Raising a lower bound a few operators at a time: 6 electrons in 6 orbitals of the molecule C=CBN with its C2–H7 bond stretched to 1.40 Å

The molecule C₂H₆BN (SMILES C=CBN, with its heavy atoms numbered from the left), with its C2–H7 bond stretched from 1.09 to 1.40 Å. Bond lengths in Å: C1–C2 1.33; C2–B 1.56. We keep 6 electrons in 6 localized RHF/cc-pVDZ orbitals, and freeze the other 24. Filled in the mean field: 1 = σ(C2–B), 2 = σ(C2–H7), 3 = π(C1–C2). Empty: 4 = π*(C1–C2), 5 = σ*(C2–H7), 6 = σ*(C2–B).

Let a_p and b_p remove an up and a down electron from orbital p, and E_pq = a_p†a_q + b_p†b_q. Then H = Σ h_pq E_pq + ½ Σ (pq|rs) (E_pq E_rs − δ_qr E_ps) is defined by these rounded integrals, with h_pq = h_qp and (pq|rs) = (qp|rs) = (rs|pq). Any others are set to zero. That can drop small repulsion integrals. With that and the rounding, this H is only a model of the active space. Energies are in millihartree.
h11 = −2828, h22 = −2501, h33 = −2215, h44 = −1988, h55 = −2065, h66 = −1732, h12 = −117, h15 = −22, h16 = −336, h25 = −360, h26 = −9, h34 = 380, h56 = −12
(11|11) = 683, (11|22) = 376, (11|33) = 383, (11|44) = 407, (11|55) = 414, (11|66) = 594, (22|22) = 584, (22|33) = 335, (22|44) = 357, (22|55) = 567, (22|66) = 349, (33|33) = 437, (33|44) = 456, (33|55) = 357, (33|66) = 355, (44|44) = 506, (44|55) = 386, (44|66) = 375, (55|55) = 597, (55|66) = 386, (66|66) = 569
(12|12) = 18, (13|13) = 26, (14|14) = 30, (15|15) = 24, (16|16) = 128, (23|23) = 12, (24|24) = 16, (25|25) = 157, (26|26) = 14, (34|34) = 130, (35|35) = 11, (36|36) = 11, (45|45) = 17, (46|46) = 17, (56|56) = 20
(11|15) = −11, (11|16) = 60, (11|25) = 113, (11|26) = 23, (11|34) = −118, (11|56) = −4, (22|12) = 32, (22|15) = 30, (22|16) = 78, (22|25) = −2, (22|26) = −5, (22|34) = −88, (22|56) = 3, (33|15) = −7, (33|16) = 69, (33|25) = 83, (33|26) = −8, (33|34) = −8, (33|56) = −19, (44|12) = 7, (44|16) = 90, (44|25) = 98, (44|26) = −5, (44|34) = −3, (44|56) = −17, (55|12) = 25, (55|15) = 23, (55|16) = 100, (55|25) = 16, (55|26) = −7, (55|34) = −99, (55|56) = −5, (66|12) = −4, (66|15) = −11, (66|16) = 30, (66|25) = 104, (66|26) = 20, (66|34) = −102, (66|56) = −7
(12|15) = 20, (12|16) = 15, (12|25) = 8, (12|26) = 8, (12|34) = −11, (12|56) = 13, (13|14) = −27, (13|23) = 6, (13|24) = −9, (13|35) = 4, (13|36) = 9, (13|45) = −8, (13|46) = −17, (14|23) = −8, (14|24) = 12, (14|35) = −6, (14|36) = −13, (14|45) = 11, (14|46) = 20, (15|16) = 6, (15|26) = 10, (15|34) = −8, (15|56) = 18, (16|25) = 45, (16|26) = −10, (16|34) = −41, (16|56) = −10, (23|24) = −13, (23|35) = 10, (23|36) = 2, (23|45) = −12, (23|46) = −5, (24|35) = −11, (24|36) = −4, (24|45) = 15, (24|46) = 7, (25|26) = 4, (25|34) = −39, (25|56) = −9, (26|34) = −6, (26|56) = 14, (34|56) = −2, (35|36) = 2, (35|45) = −13, (35|46) = −4, (36|45) = −3, (36|46) = −12, (45|46) = 6

E₀ is the lowest energy of this finite-basis H for 6 electrons with total spin 0. ⟨H⟩ is linear in the moments γ_pq = ⟨E_pq⟩ and Γ(pq|rs) = ⟨E_pq E_rs⟩ − δ_qr γ_ps, the spin-free one- and two-electron reduced density matrices (RDMs). As H is real, we can take the state to be real, with γ_pq = γ_qp and Γ(pq|rs) = Γ(rs|pq) = Γ(qp|sr). Minimizing ⟨H⟩ over all values of the moments that meet a chosen set of necessary conditions is a semidefinite program, and gives a lower bound (the variational 2-RDM method, or bootstrap).

Our operators are the excitations E_pq, the triplet excitations M_pq = √6 b_p†a_q, the singlet pairs S_pq = b_q a_p + b_p a_q, the triplet pairs T_pq = √6 a_q a_p, the hole pairs S† and T†, and c_p = √2 a_p and c†. The square roots only clear fractions. Averaging a state over all directions of its spin leaves γ and Γ unchanged, so we always do so, for trial states too. Then γ and Γ determine the averages of our operators' products. Normal ordering gives
⟨E_pq†E_rs⟩ = δ_pr γ_qs + Γ(qp|rs)
⟨M_pq†M_rs⟩ = 3δ_pr γ_qs − Γ(qp|rs) − 2Γ(qs|rp)
⟨S_pq†S_rs⟩ = Γ(pr|qs) + Γ(ps|qr)
For holes, add 2δ_pq w_rs + 2δ_rs w_pq − δ_ps w_rq − δ_rq w_ps to each Γ(pq|rs), where w = δ − γ.

The N-representability conditions that we impose are:
- Sum rules, two for the number of electrons and one for the total spin: Σ γ_pp = 6, Σ_r Γ(pq|rr) = 5γ_pq and Σ_r Γ(pr|rq) = −γ_pq.
- Box bounds: 0 ≤ γ_pp ≤ 2, 0 ≤ Γ(pp|qq) ≤ 4, and any other γ is within ±1 and Γ within ±2.
- ⟨A†A⟩ ≥ 0 for each single operator A above.
- The square O†O has ⟨O†O⟩ ≥ 0 for every real combination O of the operators in a chosen basis, so that their moment matrix ⟨A†B⟩ is positive semidefinite. It has a block for each type of operator, and the constant 1 counts as type E. Complete blocks give the P (S, T), Q (S†, T†) and G (E, M) conditions.

This H is small enough to diagonalize, so we do that first. To make a trial state, we take the main kets of the exact lowest state, and optimize and round their amplitudes. This trial state, which we don't normalize, gives an upper bound. In its kets, pq creates the singlet pair a_p†b_q† + a_q†b_p†, and pp creates a_p†b_p†.
ψ = 200|11 22 33⟩ − 35|11 22 44⟩ − 27|11 33 55⟩ − 13|22 33 66⟩ + 5|11 44 55⟩ − 4|11 23 45⟩ − 3|13 22 46⟩ − 3|22 33 44⟩ + 3|22 44 66⟩ + 2|12 33 44⟩ + 2|12 33 56⟩ + 2|16 22 34⟩ − 2|16 25 33⟩ − 2|22 33 55⟩ + 2|33 55 66⟩ + |11 25 34⟩ − |11 33 56⟩ − |12 33 55⟩ − |12 33 66⟩ − |13 22 45⟩ + |13 46 55⟩ + |16 25 44⟩
Its energy is U ≈ −9182.718, and its correlation energy, counted from its first ket, is 63. The orbitals hold 1.99, 1.96, 1.94, 0.06, 0.04 and 0.01 electrons. By the gap we mean U minus the lower bound, and by a gain or loss a rise or fall of the lower bound. We also solve with complete blocks beforehand, and use that bound and E₀ to judge our progress and decide when to stop.

We start from the 111 operators that come nearest to annihilating ψ, and add 8 by a quick search that, after each solve, takes the candidate with the highest estimated gain per operator. That gives this basis:
Block E: all but the constant, E11, E22, E33, E41, E42, E51, E52, E53 and E63
Block M: all but M51, M52, M53, M61, M62 and M63
Block S: all but S11, S12, S13, S22 and S23
Block S†: all but S44†, S45†, S46†, S56† and S66†
Block T: all but T12, T13 and T23
Block T†: all but T45†, T46† and T56†
Block c: c4, c5, c6
Block c†: c1†, c2†, c3†
The bound is then −9250.3.

At each step we look for single operators or small groups that would rule out the current minimizer, and shortlist them, mainly by cheap estimates that use ψ. We try each candidate by solving again, and keep the one that raises the bound most per operator. Those that we show or work through are picked afterwards: the winner, and a sample that favours large gains and violations. Choices are made before rounding, and ties or very near ties are broken arbitrarily. Gains, losses and computed bounds follow from the rounded gaps, so a very small gain or loss shows as zero. Moments, matrix entries, weights and other diagnostics are each rounded from unrounded values, so they can disagree in the last digits, or show as zero when small. Numbers are computed in floating point unless they are called proved. Proved bounds are rounded outwards, and the windows between them come from the printed numbers, as do percentages. By the minimizer we mean the optimal moments, taken near their analytic centre if they aren't unique.

The dual solution is a certificate: it writes ⟨H⟩ as the bound plus nonnegative terms, such as weighted squares. A term's slack is its value in ψ, so the slacks add up to the gap and show where the bound, or ψ, falls short. In a tight certificate, an operator's square can therefore have a large weight only if the operator nearly annihilates ψ. A certificate's split into squares isn't unique, so squares that we quote in different places can come from different splits. If a square averages to −v at the minimizer, forcing it up to zero should raise the bound by about kv²/2, where k is its stiffness. A new operator often gains more than that, since it allows other squares too. One extra solve gives the stiffness of every square: 1/k = gᵀ(∇²Φ)⁻¹g, where g is the gradient of that average with respect to the independent moments, and Φ = −μ Σ log det is the interior-point solver's barrier, summed over the blocks and scalar inequalities, at the central path's point with μ = gap/200.

Step 1. The gap is 67.6. We try 25 candidates, and show 7.
add | lowest eigenvector of the enlarged matrix | eigenvalue −v | eigenvector's square in ψ | k | kv²/2 | gain
E52 | 0.6 E25 + 0.6 E16 + 0.3 E52 − 0.3 E34 + … | −0.18 | 0.10 | 1900 | 31 | 28.1
M52 | 0.6 M25 + 0.6 M16 − 0.4 M34 − 0.3 M52 + … | −0.43 | 0.25 | 82 | 7.6 | 7.7
M52, M61 | 0.6 M16 + 0.6 M25 − 0.4 M34 − 0.3 M52 + … | −0.67 | 0.32 | 47 | 11 | 14.0
M62 | M15 − 0.2 M62 + 0.1 M26 + 0.09 M65 + … | −0.21 | 0.18 | 240 | 5.3 | 7.1
S12 | 0.9 S56 + 0.3 S12 + 0.1 S44 − 0.1 S66 + … | −0.20 | 0.16 | 170 | 3.4 | 4.4
S22 | 0.8 S55 + 0.4 S44 − 0.3 S25 + 0.2 S22 + … | −0.21 | 0.083 | 240 | 5.3 | 10.4
S66† | S11† + 0.2 S66† + 0.1 S22† + 0.1 S33† + … | −0.10 | 0.050 | 890 | 4.5 | 6.1
We keep E52, which moves an electron from σ(C2–H7) to σ*(C2–H7). To see why E25 and E52 go together, note that E25|11 33 55⟩ = E52|11 22 33⟩. These kets have amplitudes −27 and 200 in ψ, so they cancel in E25 + 0.14 E52. Its square averages to 0.0039 in ψ, against 0.040 for E25 alone. The new certificate has E52 in the square of E25 + 0.79 E16 − 0.32 E34 + 0.23 E52 + …, with weight 144, and its cross terms with E52 supply 52 of the coefficient 90 of Γ(16|25) in ⟨H⟩.

Step 2. The gap is 39.5. We try 27 candidates, and show 11.
Slack in each block or other part of the certificate, leaving out any that rounds to zero: E 19.7, M 10.9, S 1.9, S† 5.5, T 0.5, T† 1.0.
(a) The minimizer has Γ(16|16) = −0.33 (−0.13 in ψ; coefficient 128 in ⟨H⟩, counting every term with this moment), γ11 = 1.96, γ66 = 0.041, Γ(11|66) = 0.025 and Γ(16|61) = 0.02. For O = M16 − 0.2 M61,
⟨O†O⟩ = [3γ66 − 2Γ(11|66) − Γ(16|61)] + 0.04[3γ11 − 2Γ(11|66) − Γ(16|61)] + 1.2Γ(16|16) = 0.053 + 0.232 − 0.396 = −0.111, against 0.11 in ψ.
Adding M61 would give the enlarged matrix the lowest eigenvalue −0.24, whose eigenvector's square has stiffness 200, which suggests a gain of 5.8. It gains 7.5.
(b) The minimizer has Γ(11|11) = 1.92 and Γ(66|66) = 0.004. For O = S66 + 0.2 S11,
⟨O†O⟩ = 2Γ(66|66) + 0.08Γ(11|11) + 0.8Γ(16|16) = 0.008 + 0.154 − 0.264 = −0.102, against 0.072 in ψ.
Adding S11 would give eigenvalue −0.16 and stiffness 430, so we expect 5.5. It gains 7.7.
(c) The minimizer has Γ(11|11) = 1.919 (1.98 in ψ) and γ11 = 1.958. For O = S11† + 0.2 S66†,
⟨O†O⟩ = [4 − 4γ11 + 2Γ(11|11)] + 0.04[4 − 4γ66 + 2Γ(66|66)] + 0.8Γ(16|16) = 0.006 + 0.154 − 0.264 = −0.104, against 0.073 in ψ.
Adding S66† would give eigenvalue −0.12 and stiffness 870, so we expect 6.3. It gains 7.5.
Gains from other candidates: E22 and E33 → 5.9; M51 → 0.7; M52 → 4.5; M52 and M61 → 10.6; M62 → 0.7; S12 → 0.8; S22 → 7.2; S44† → 6.8.
We keep S11, which takes a singlet pair from σ(C2–B). Note that S66|22 33 66⟩ = S11|11 22 33⟩. These kets have amplitudes −13 and 200 in ψ, so they cancel in S66 + 0.065 S11. Its square averages to 0.00029 in ψ, against 0.017 for S66 alone. The new certificate has S11 in the square of S66 + 0.34 S44 − 0.26 S16 + 0.14 S11 + …, with weight 85, and its cross terms with S11 supply 48 of the coefficient 128 of Γ(16|16) in ⟨H⟩.

Step 3. The gap is 31.8. We try 28 candidates, and show 9.
Terms with most slack, taking at most one from each block: the square of E25 + 0.66 E16 − 0.29 E55 + 0.25 E15 + … with weight 137 has 4.5; the square of M35 − 0.72 M14 − 0.61 M24 + 0.57 M36 + … with weight 28 has 3.8; the square of S66 + 0.44 S44 − 0.27 S16 + 0.2 S56 + … with weight 78 has 1.9.
(a) The minimizer has Γ(15|26) = −0.29 (0.00 in ψ; coefficient 20 in ⟨H⟩) and Γ(24|35) = 0.26 (0.03 in ψ; coefficient −22 in ⟨H⟩). For A = M16, B = M25, C = M52 and D = M43,
⟨A†A⟩ = 3γ66 − 2Γ(11|66) − Γ(16|61) = 0.09
⟨A†B⟩ = −2Γ(12|56) − Γ(16|52) = 0.01, ⟨B†B⟩ = 3γ55 − 2Γ(22|55) − Γ(25|52) = 0.21
⟨A†C⟩ = −2Γ(15|26) − Γ(16|25) = 0.67, ⟨B†C⟩ = −3Γ(25|25) = 1.04, ⟨C†C⟩ = 3γ22 − 2Γ(22|55) − Γ(25|52) = 5.78
⟨A†D⟩ = −2Γ(14|36) − Γ(16|34) = −0.44, ⟨B†D⟩ = −2Γ(24|35) − Γ(25|34) = −0.57, ⟨C†D⟩ = −2Γ(23|45) − Γ(25|43) = −0.09, ⟨D†D⟩ = 3γ33 − 2Γ(33|44) − Γ(34|43) = 5.73
So O = A + B − 0.3C + 0.2D has ⟨O†O⟩ = −0.35, against 0.34 in ψ.
Adding M52 would give eigenvalue −0.26 and stiffness 160, so we expect 5.4. It gains 4.8.
(b) The minimizer has Γ(11|11) = 1.932 (1.98 in ψ), Γ(16|16) = −0.24 (−0.13 in ψ; coefficient 128 in ⟨H⟩), γ11 = 1.965, γ66 = 0.03 and Γ(66|66) = 0.03. For O = S11† + 0.1 S66†,
⟨O†O⟩ = [4 − 4γ11 + 2Γ(11|11)] + 0.01[4 − 4γ66 + 2Γ(66|66)] + 0.4Γ(16|16) = 0.004 + 0.039 − 0.096 = −0.053, against 0.0060 in ψ.
Adding S66† would give eigenvalue −0.060 and stiffness 2300, so we expect 4.1. It gains 4.3.
(c) The minimizer has Γ(25|25) = −0.35 (−0.26 in ψ; coefficient 157 in ⟨H⟩), Γ(55|55) = 0.014 (0.036 in ψ) and Γ(22|22) = 1.92. For O = S55 + 0.2 S22,
⟨O†O⟩ = 2Γ(55|55) + 0.08Γ(22|22) + 0.8Γ(25|25) = 0.028 + 0.154 − 0.280 = −0.098, against 0.017 in ψ.
Adding S22 would give eigenvalue −0.15 and stiffness 270, so we expect 3.0. It gains 7.0.
Gains from other candidates: E22 and E33 → 5.6; M52 and M61 → 8.5; M53 → 0.5; M61 → 4.7; S45† → 0.2; S56† → 2.6.
We keep S22, which takes a singlet pair from σ(C2–H7). Note that S55|11 33 55⟩ = S22|11 22 33⟩. These kets have amplitudes −27 and 200 in ψ, so they cancel in S55 + 0.14 S22. Its square averages to 0.00081 in ψ, against 0.072 for S55 alone. The new certificate has S22 in the square of S55 − 0.69 S25 + 0.21 S66 + 0.17 S22 + …, with weight 70, and its cross terms with S22 supply 47 of the coefficient 157 of Γ(25|25) in ⟨H⟩.

Step 4. The gap is 24.83. We try 26 candidates, and show 9.
Slack by part: E 10.1, M 8.1, S 2.3, S† 3.1, T 0.3, T† 0.9.
(a) The minimizer has Γ(15|26) = −0.26 (0.00 in ψ; coefficient 20 in ⟨H⟩) and Γ(24|35) = 0.24 (0.03 in ψ; coefficient −22 in ⟨H⟩). For A = M16, B = M25, C = M43 and D = M52,
⟨A†A⟩ = 3γ66 − 2Γ(11|66) − Γ(16|61) = 0.07
⟨A†B⟩ = −2Γ(12|56) − Γ(16|52) = 0.00, ⟨B†B⟩ = 3γ55 − 2Γ(22|55) − Γ(25|52) = 0.18
⟨A†C⟩ = −2Γ(14|36) − Γ(16|34) = −0.41, ⟨B†C⟩ = −2Γ(24|35) − Γ(25|34) = −0.59, ⟨C†C⟩ = 3γ33 − 2Γ(33|44) − Γ(34|43) = 5.76
⟨A†D⟩ = −2Γ(15|26) − Γ(16|25) = 0.65, ⟨B†D⟩ = −3Γ(25|25) = 0.90, ⟨C†D⟩ = −2Γ(23|45) − Γ(25|43) = −0.09, ⟨D†D⟩ = 3γ22 − 2Γ(22|55) − Γ(25|52) = 5.82
So O = A + 0.9B + 0.2C − 0.2D has ⟨O†O⟩ = −0.27, against 0.22 in ψ.
Adding M52 would give eigenvalue −0.23 and stiffness 210, so we expect 5.6. It gains 5.50.
(b) The minimizer has Γ(16|16) = −0.23 (−0.13 in ψ; coefficient 128 in ⟨H⟩) and Γ(15|26) = −0.26 (0.00 in ψ; coefficient 20 in ⟨H⟩). For A = M16, B = M25 and C = M61,
⟨A†A⟩ = 3γ66 − 2Γ(11|66) − Γ(16|61) = 0.068
⟨A†B⟩ = −2Γ(12|56) − Γ(16|52) = 0.003, ⟨B†B⟩ = 3γ55 − 2Γ(22|55) − Γ(25|52) = 0.18
⟨A†C⟩ = −3Γ(16|16) = 0.68, ⟨B†C⟩ = −2Γ(15|26) − Γ(16|25) = 0.65, ⟨C†C⟩ = 3γ11 − 2Γ(11|66) − Γ(16|61) = 5.88
So O = A + 0.5B − 0.2C has ⟨O†O⟩ = −0.051, against 0.14 in ψ.
Adding M61 would give eigenvalue −0.16 and stiffness 370, so we expect 4.7. It gains 5.15.
Gains from other candidates: E51 → 1.28; E53 → 0.60; E63 → 0.60; M52 and M61 → 9.68; S12 → 3.36; S44† → 3.06; S66† → 3.98.
We keep M52, which moves an electron from σ(C2–H7) to σ*(C2–H7) and flips its spin. Note that M25|11 33 55⟩ = −M52|11 22 33⟩. These kets have amplitudes −27 and 200 in ψ, so they cancel in M25 − 0.14 M52. Its square averages to 0.0035 in ψ, against 0.11 for M25 alone.

Step 5. The gap is 19.33. We try 26 candidates, and show 8.
The off-diagonal moments that lower the minimizer's energy most, relative to ψ, are γ25 = 0.022 (0.000 in ψ; coefficient −720 in ⟨H⟩), Γ(16|16) = −0.23 (−0.13 in ψ; coefficient 128 in ⟨H⟩) and Γ(11|34) = 0.04 (0.00 in ψ; coefficient −236 in ⟨H⟩).
add | eigenvector | −v | in ψ | k | kv²/2 | gain
E11, E33 | 0.5 E33 − 0.5 E11 + 0.4 E44 − 0.3 E25 + … | −0.035 | 0.0058 | 2000 | 1.2 | 2.87
E51 | 0.9 E26 + 0.3 E16 + 0.2 E15 + 0.08 E51 + … | −0.012 | 0.013 | 3100 | 0.22 | 0.48
M61 | 0.7 M16 + 0.4 M25 − 0.4 M34 − 0.1 M61 + … | −0.12 | 0.063 | 620 | 4.5 | 4.18
S12 | 0.7 S56 + 0.6 S44 − 0.2 S66 + 0.2 S12 + … | −0.051 | 0.033 | 670 | 0.87 | 1.53
S13 | 0.9 S46 − 0.3 S36 + 0.2 S45 − 0.1 S13 + … | −0.022 | 0.014 | 1900 | 0.46 | 0.69
S44† | 0.8 S33† + 0.3 S12† + 0.3 S11† + 0.2 S44† + … | −0.091 | 0.0069 | 560 | 2.3 | 3.49
S56† | 0.8 S12† + 0.4 S11† + 0.4 S22† + 0.1 S56† + … | −0.022 | 0.025 | 1400 | 0.34 | 0.66
S66† | S11† − 0.2 S12† + 0.1 S66† − 0.09 S16† + … | −0.054 | 0.013 | 2900 | 4.2 | 3.28
We keep M61, which moves an electron from σ(C2–B) to σ*(C2–B) and flips its spin. Note that M16|22 33 66⟩ = −M61|11 22 33⟩. These kets have amplitudes −13 and 200 in ψ, so they cancel in M16 − 0.065 M61. Its square averages to 0.0023 in ψ, against 0.028 for M16 alone. The new certificate has M61 in the square of M16 − 0.38 M34 + 0.3 M15 − 0.12 M61 + …, with weight 47, and its cross terms with M61 supply 34 of the coefficient 128 of Γ(16|16) in ⟨H⟩.

Step 6. The gap is 15.15. We try 22 candidates, and show 10.
Terms with most slack: the square of M14 + 0.76 M13 − 0.58 M35 − 0.57 M36 + … with weight 31 has 2.6; the square of E16 + 0.56 E25 − 0.3 E34 + 0.14 E52 + … with weight 232 has 1.8.
add | eigenvector | −v | in ψ | k | kv²/2 | gain
E11, E33 | 0.5 E33 − 0.5 E11 + 0.4 E44 − 0.4 E66 + … | −0.028 | 0.0034 | 3000 | 1.2 | 2.30
E22 | 0.6 E34 − 0.5 E16 + 0.5 E25 − 0.03 E22 + … | −0.0031 | 0.0053 | 9500 | 0.05 | 0.16
E42 | 0.6 E14 − 0.5 E36 − 0.3 E13 + 0.05 E42 + … | −0.0028 | 0.0081 | 4700 | 0.02 | 0.07
E51 | 0.5 E34 − 0.5 E15 + 0.4 E25 − 0.04 E51 + … | −0.0027 | 0.0035 | 14000 | 0.05 | 0.16
M51 | 0.7 M34 − 0.4 M15 − 0.4 M26 + 0.05 M51 + … | −0.012 | 0.017 | 2500 | 0.18 | 0.34
M63 | 0.7 M36 − 0.6 M14 + 0.2 M46 − 0.03 M63 + … | −0.0040 | 0.019 | 4700 | 0.04 | 0.13
S12 | 0.7 S44 + 0.5 S56 − 0.3 S66 + 0.1 S12 + … | −0.032 | 0.020 | 840 | 0.43 | 0.77
S44† | 0.8 S33† + 0.3 S12† + 0.3 S11† + 0.2 S44† + … | −0.087 | 0.0071 | 580 | 2.2 | 3.15
S56† | 0.8 S22† + 0.4 S12† + 0.3 S11† + 0.07 S56† + … | −0.0089 | 0.010 | 3600 | 0.14 | 0.31
S66† | 0.9 S11† − 0.2 S12† − 0.1 S16† + 0.1 S66† + … | −0.040 | 0.0095 | 3700 | 3.0 | 2.07
We keep S44†, which puts a singlet pair into π*(C1–C2).

Step 7. The gap is 12.00. We try 26 candidates, and show 6.
Slack by part: E 4.8, M 2.9, S 0.9, S† 1.9, T 0.5, T† 1.0.
add | eigenvector | −v | in ψ | k | kv²/2 | gain
E22 | 0.6 E16 − 0.6 E25 + 0.3 E15 + 0.03 E22 + … | −0.0024 | 0.0032 | 19000 | 0.05 | 0.17
E42 | 0.6 E14 − 0.5 E35 + 0.3 E24 + 0.04 E42 + … | −0.0020 | 0.0060 | 8700 | 0.02 | 0.06
M51 | 0.7 M26 + 0.4 M15 − 0.3 M34 − 0.05 M51 + … | −0.013 | 0.0071 | 1700 | 0.14 | 0.30
S12 | 0.7 S44 + 0.5 S56 − 0.4 S66 + 0.1 S12 + … | −0.021 | 0.012 | 1400 | 0.31 | 0.58
S56† | 0.6 S22† − 0.5 S33† + 0.3 S11† + 0.06 S56† + … | −0.0042 | 0.0071 | 1400 | 0.01 | 0.06
S66† | 0.9 S11† − 0.2 S12† − 0.2 S16† + 0.1 S66† + … | −0.037 | 0.0052 | 4400 | 3.0 | 2.39
We keep S66†, which puts a singlet pair into σ*(C2–B). The new certificate has S66† in the square of S11† − 0.23 S12† − 0.15 S16† + 0.09 S66† + …, with weight 97, and its cross terms with S66† supply 33 of the coefficient 128 of Γ(16|16) in ⟨H⟩.

Step 8. The gap is 9.61. We try 25 candidates, and show 10.
Terms with most slack: the square of E13 − 0.5 E32 + 0.47 E45 + 0.44 E23 + … with weight 53 has 1.2; the square of S34† − 0.92 S25† − 0.81 S16† − 0.67 S12† + … with weight 43 has 0.6.
(a) The minimizer has Γ(11|55) = 0.088 (0.077 in ψ) and Γ(22|66) = 0.031 (0.022 in ψ). For A = E11, B = E22, C = E55 and D = E66,
⟨A†A⟩ = γ11 + Γ(11|11) = 3.956
⟨A†B⟩ = Γ(11|22) = 3.8744, ⟨B†B⟩ = γ22 + Γ(22|22) = 3.894
⟨A†C⟩ = Γ(11|55) = 0.0880, ⟨B†C⟩ = Γ(22|55) = 0.0022, ⟨C†C⟩ = γ55 + Γ(55|55) = 0.092
⟨A†D⟩ = Γ(11|66) = 0.0033, ⟨B†D⟩ = Γ(22|66) = 0.0310, ⟨C†D⟩ = Γ(55|66) = 0.0101, ⟨D†D⟩ = γ66 + Γ(66|66) = 0.033
So O = A − B − C + D has ⟨O†O⟩ = −0.021, against 0.0033 in ψ.
Adding E11 and E22 would give eigenvalue −0.016 and stiffness 3400, so we expect 0.44. They gain 1.33, and separately they gain 0.12 and 0.15.
(b) The minimizer has Γ(25|34) = 0.11 (0.06 in ψ; coefficient −78 in ⟨H⟩) and Γ(24|35) = 0.057 (0.029 in ψ; coefficient −22 in ⟨H⟩). For A = S45 and B = S23,
⟨A†A⟩ = Γ(44|55) + Γ(45|54) = 0.0119
⟨A†B⟩ = Γ(24|35) + Γ(25|34) = 0.166, ⟨B†B⟩ = Γ(22|33) + Γ(23|32) = 1.89
So O = A − 0.1B has ⟨O†O⟩ = −0.0024, against 0.0069 in ψ.
Adding S23 would give eigenvalue −0.0042 and stiffness 2300, so we expect 0.02. It gains 0.03.
Gains from other candidates: E41 → 0.23; E53 → 0.06; M51 → 0.31; M53 → 0.08; M62 → 0.06; S12 → 0.44; T12 → 0.06; T56† → 0.06.
We keep E11 and E22. The sum E11 + E66 counts the electrons in σ(C2–B) and σ*(C2–B) together, and that number fluctuates much less than its parts: its variance is 0.0016 in ψ, against 0.022 for E11 alone. The new certificate has E11 in the square of E22 − 0.99 E11 + 0.98 E55 − 0.95 E66 + …, with weight 44.

Step 9. The gap is 8.28. We try 22 candidates, and show 10.
(a) The minimizer has Γ(14|41) = −0.070 (−0.063 in ψ; coefficient 30 in ⟨H⟩) and Γ(14|24) = −0.07 (−0.02 in ψ; coefficient 24 in ⟨H⟩). For A = E14, B = E24 and C = E42,
⟨A†A⟩ = γ44 + Γ(14|41) = 0.00227
⟨A†B⟩ = Γ(14|42) = −0.0018, ⟨B†B⟩ = γ44 + Γ(24|42) = 0.009
⟨A†C⟩ = Γ(14|24) = −0.067, ⟨B†C⟩ = Γ(24|24) = −0.017, ⟨C†C⟩ = γ22 + Γ(24|42) = 1.89
So O = A + 0.3B + 0.04C has ⟨O†O⟩ = −0.00074, against 0.0032 in ψ.
Adding E42 would give eigenvalue −0.0027 and stiffness 14000, so we expect 0.05. It gains 0.12.
(b) The minimizer has Γ(15|22) = −0.04 (0.00 in ψ; coefficient 60 in ⟨H⟩). For A = E22, B = E55, C = E15 and D = 1,
⟨A†A⟩ = γ22 + Γ(22|22) = 3.9009
⟨A†B⟩ = Γ(22|55) = 0.0036, ⟨B†B⟩ = γ55 + Γ(55|55) = 0.0905
⟨A†C⟩ = Γ(15|22) = −0.0447, ⟨B†C⟩ = Γ(15|55) = −0.0008, ⟨C†C⟩ = γ55 + Γ(15|51) = 0.0018
⟨A†D⟩ = γ22 = 1.95323, ⟨B†D⟩ = γ55 = 0.04709, ⟨C†D⟩ = γ15 = −0.02202, ⟨D†D⟩ = 1
So O = A + B + 0.8C − 2D has ⟨O†O⟩ = −0.0039, against 0.0012 in ψ.
Adding the constant would give eigenvalue −0.0018 and stiffness 130000, so we expect 0.21. It gains 0.95.
Gains from other candidates: E33 → 0.95; E53 → 0.10; M51 → 0.29; S12 → 0.39; S13 and S23 → 0.20; S23 → 0.06; S45† → 0.02; S56† → 0.08.
We keep the constant.

Step 10. The gap is 7.33. We try 23 candidates, and show 7.
(a) The minimizer has Γ(14|24) = −0.07 (−0.02 in ψ; coefficient 24 in ⟨H⟩) and Γ(14|41) = −0.068 (−0.063 in ψ; coefficient 30 in ⟨H⟩). For A = E14, B = E24, C = E41 and D = E42,
⟨A†A⟩ = γ44 + Γ(14|41) = 0.0017
⟨A†B⟩ = Γ(14|42) = −0.0018, ⟨B†B⟩ = γ44 + Γ(24|42) = 0.008
⟨A†C⟩ = Γ(14|14) = −0.052, ⟨B†C⟩ = Γ(14|24) = −0.067, ⟨C†C⟩ = γ11 + Γ(14|41) = 1.91
⟨A†D⟩ = Γ(14|24) = −0.067, ⟨B†D⟩ = Γ(24|24) = −0.03, ⟨C†D⟩ = γ12 + Γ(14|42) = 0.00, ⟨D†D⟩ = γ22 + Γ(24|42) = 1.89
So O = A + 0.5B + 0.05C + 0.04D has ⟨O†O⟩ = −0.0054, against 0.0048 in ψ.
Adding E41 and E42 would give eigenvalue −0.0091 and stiffness 9800, so we expect 0.41. They gain 0.60, and separately they gain 0.22 and 0.17.
(b) The minimizer has Γ(14|24) = −0.067 (−0.02 in ψ; coefficient 24 in ⟨H⟩), Γ(34|34) = −0.3469 (−0.339 in ψ; coefficient 130 in ⟨H⟩), Γ(11|22) = 3.89, Γ(12|21) = −1.94, Γ(13|23) = 0.011, Γ(33|33) = 1.925 and Γ(44|44) = 0.0655. For O = S44 + 0.18 S33 + 0.07 S12,
⟨O†O⟩ = 2Γ(44|44) + 0.0648Γ(33|33) + 0.0049[Γ(11|22) + Γ(12|21)] + 0.72Γ(34|34) + 0.28Γ(14|24) + 0.0504Γ(13|23) = 0.1310 + 0.1247 + 0.0096 − 0.2498 − 0.0188 + 0.0006 = −0.0027, against 0.0064 in ψ.
Adding S12 would give eigenvalue −0.015 and stiffness 3200, so we expect 0.36. It gains 0.22.
Gains from other candidates: M51 → 0.30; M62 → 0.13; S45† and S46† → 0.12; S46† → 0.02; S56† → 0.07.
We keep E41 and E42.

With 12 operators added, the bound is −9189.45 and the gap is 6.73. We stop here, because little is left to gain in this way.

To judge what completing one block would gain, we can add up kv²/2 over the negative eigenvectors that it would have at the last minimizer:
block | lowest eigenvalue | Σ kv²/2 | gain
E | −0.0026 | 0.15 | 0.43
M | −0.013 | 0.29 | 0.45
S | −0.013 | 0.43 | 0.39
S† | −0.0038 | 0.04 | 0.16
T | −0.00016 | <0.01 | 0.01
T† | −0.00014 | <0.01 | 0.01
Completing every block, which gives all of P, Q and G, would leave a gap of 5.73. Adding the T1 and T2 conditions as well, ⟨O†O + OO†⟩ ≥ 0 for every cubic O, would leave 1.077.

To see which of the first 9 choices still matter, we take each out of the final basis in turn:
operators | gain when added | loss if removed now
E52 | 28.1 | 25.2
S11 | 7.7 | 0.78
S22 | 7.0 | 0.81
M52 | 5.50 | 3.39
M61 | 4.18 | 2.02
S44† | 3.15 | 2.32
S66† | 2.39 | 0.93
E11, E22 | 1.33 | 2.39
1 | 0.95 | 1.07

Call an orbital full if it holds over 1.5 electrons in ψ, empty if under 0.5, and otherwise half-full. This is what the bound loses when a whole class of operators is taken out of the basis, leaving aside the constant and any linear operators:
block | takes electrons from | puts them into | operators | loss
E | full | full | 8 | 7.80
E | empty | full | 9 | 231.9
E | full | empty | 6 | 229.8
E | empty | empty | 9 | 8.80
M | full | full | 9 | 0.21
M | empty | full | 9 | 10.36
M | full | empty | 5 | 10.21
M | empty | empty | 9 | 0.14
S | full, full | – | 3 | 10.34
S | empty, full | – | 9 | 0.34
S | empty, empty | – | 6 | 10.46
S† | – | full, full | 6 | 4.36
S† | – | empty, full | 9 | 0.47
S† | – | empty, empty | 3 | 4.30
T | empty, full | – | 9 | 0.29
T | empty, empty | – | 3 | 0.00
T† | – | full, full | 3 | 0.01
T† | – | empty, full | 9 | 0.49

The sum-of-squares certificate for the conditions that we chose, rounded to rational numbers and verified in exact arithmetic, proves E₀ ≥ −9189.46. These are some of its main squares:
weight | operator | slack
367 | E16 + 0.18 E25 − 0.13 E34 + 0.09 E61 + … | 0.5
277 | E25 − 0.25 E22 − 0.22 E55 + 0.36 + … | 0.3
174 | E34 − 0.56 E11 − 0.54 E66 + 2.11 + … | 0.3
86 | E22 + 0.96 E55 + 0.15 E12 − 1.87 + … | 0.1
42 | M25 + 0.36 M55 + 0.31 M22 − 0.15 M52 + … | 0.1
31 | M34 + 0.38 M11 − 0.26 M26 − 0.26 M15 + … | 0.2
Since E16 takes an electron from the nearly empty σ*(C2–B), it nearly annihilates ψ, and its square averages to only 0.013 there.

With the trial state, we have proved −9189.46 ≤ E₀ ≤ −9182.71, a window of 6.75, or 11% of ψ's correlation energy. Our earlier diagonalization gave E₀ ≈ −9183.71, so the lower bound is off by 5.75 and the upper by 1.00.